Casimir bounds for Mn₆Fe₅ as an 11-site fragment of the simple cubic lattice

Sites 1, 4, 6, 7, 9, 10 are Mn³⁺ (s = 2); sites 2, 3, 5, 8, 11 are Fe³⁺ (s = 5/2). H = Σ J Sᵢ·Sⱼ over 12 bonds (model values, cm⁻¹):
J = 30 on 6–8, 8–10
J = 10 on 1–2, 1–5, 2–6, 3–4, 3–10, 4–11, 5–6, 10–11
J = −8 on 6–7, 9–10
Bound E₀, the lowest of its 1.2×10⁸ energies, by splitting H into solvable pieces.

Bounds, including those in the coupled state's steps, are rounded outwards (lower ones down, upper ones up). Gaps, the slack and its shares come from the printed numbers.

If H is a sum of pieces, E₀ is at least the sum of their lowest eigenvalues. S(A) sums the spins on the sites A, so S(A)² = Σ s(s+1) + 2Σ Sᵢ·Sⱼ. Two such spins of sizes a and b, coupled to c (written a ⊗ b → c), have S(A)·S(B) = [c(c+1) − a(a+1) − b(b+1)]/2. Images are under the 8 symmetries generated by (3 11) and (1 4)(2 3)(5 11)(6 10)(7 9).

Minimizing each bond, E₀ ≥ −8×10×2×(5/2 + 1) − 2×8×2×2 − 2×30×2×(5/2 + 1) = −1044. That would need S₆·S(2,5,8) = −3×7 = −21, below its minimum −17.

A star is a site with some of its neighbours. A linear program shares the couplings among stars:
  10 S₆·S(2,5,8) ≥ −10×2×(15/2 + 1) = −170; likewise S₁₀·S(3,8,11)
  10 S₁·S(2,5) ≥ −10×2×(5 + 1) = −120; likewise S₄·S(3,11)
  20 S₈·S(6,10) ≥ −20×(5/2)×(4 + 1) = −250
  −8 S₆·S₇ ≥ −8×2×2 = −32; likewise S₉·S₁₀
Pairs in several pieces get their full J: 20 + 10 = 30 on 6–8 (and pairs equivalent by symmetry). So E₀ ≥ −2×170 − 2×120 − 250 − 2×32 = −894. Bicliques such as S(1,6)·S(2,5) gain nothing.

Any state's mean energy bounds E₀ from above. A collinear state with 2, 3, 5, 8, 11 down satisfies every bond and gives −2×150 − 8×50 − 2×32 = −764. In a coupled state Sᵢ acts as gᵢS(A) (projection theorem), with g = 1 at first. Joining A to B adds the energy K times the product S(A)·S(B), where K = Σ J gᵢgⱼ over the bonds between them:
  Align S(2,5) to 5: g = 1/2.
  Align S(3,11) to 5: g = 1/2.
  Align S(6,7,9) to 6: g = 1/3, inner bonds −8×4 = −32.
  S₁ with S(2,5), 2 ⊗ 5 → 3: product (12 − 6 − 30)/2 = −12, K = 2×10×(1/2) = 10, energy −120; g scales by (6 − 12)/12 = −1/2 and 3/2.
  S(3,11) with S₄, 5 ⊗ 2 → 3: product (12 − 30 − 6)/2 = −12, K = 2×10×(1/2) = 10, energy −120; g scales by (30 − 12)/12 = 3/2 and −1/2.
  S(3,4,11) with S₈, 3 ⊗ 5/2 → 11/2: product (35.75 − 12 − 8.75)/2 = 7.5, K = 0, energy 0; g scales by (12 + 7.5)/35.75 = 6/11 and 5/11.
  S(3,4,8,11) with S₁₀, 11/2 ⊗ 2 → 7/2: product (15.75 − 35.75 − 6)/2 = −13, K = 2×10×(9/22) + 30×(5/11) = 240/11, energy −3120/11; g scales by (35.75 − 13)/15.75 = 13/9 and −4/9.
  S(1,2,5) with S(3,4,8,10,11), 3 ⊗ 7/2 → 13/2: product (48.75 − 12 − 15.75)/2 = 10.5, K = 0, energy 0; g scales by (12 + 10.5)/48.75 = 6/13 and 7/13.
  S(1…5,8,10,11) with S(6,7,9), 13/2 ⊗ 6 → 1/2: product (0.75 − 48.75 − 42)/2 = −45, K = 2×10×(1/3)×(9/26) + 30×(1/3)×(35/99) − 8×(−28/117)×(1/3) > 6.48122, energy < −291.654.
So E₀ ≤ −32 − 2×120 − 3120/11 − 291.654 < −847.29, with S = 1/2.

method | certified E₀ | relative gap to −865.00
12 bonds | ≥ −1044.00 | 21%
+ 29 stars | ≥ −894.00 | 3.4%
+ 2 bicliques | ≥ −894.00 | 3.4%
+ mixtures of S(A)², S(B)², S(A)·S(B) on pairs, ≤ 6 connected sites, stars or bicliques (0.2 s) | ≥ −894.00 | 3.4%
SDP, ⟨O†O⟩ ≥ 0 for O linear in the spins (21 moments, <0.1 s) | ≥ −1110.40 | 28%
SDP, O quadratic (442 moments, 0.3 s) | ≥ −866.27 | 0.15%
collinear | ≤ −764.00 | 12%
coupled | ≤ −847.29 | 2.0%
matrix-product state (80 multiplets kept, S = 1/2, 2 s) | ≤ −865.00 | 0

Uncertified ⟨Sᵢ·Sⱼ⟩, averaged over images, in the matrix-product state (coupled state in brackets): −5.96 (−6.00) on 1–2, −5.25 (−5.26) on 2–6, 3.85 (3.79) on 6–7, −5.92 (−5.61) on 6–8. The last split's slack, −865 + 894 = 29, divides among its pieces by how far their means in that state (from unrounded correlations) exceed their minima:
piece | mean | minimum | share with images
20 S₈·S(6,10) | −236.8 | −250 | 46%
10 S₆·S(2,5,8) | −164.16 | −170 | 40%
−8 S₆·S₇ | −30.8 | −32 | 8%
10 S₁·S(2,5) | −119.13 | −120 | 6%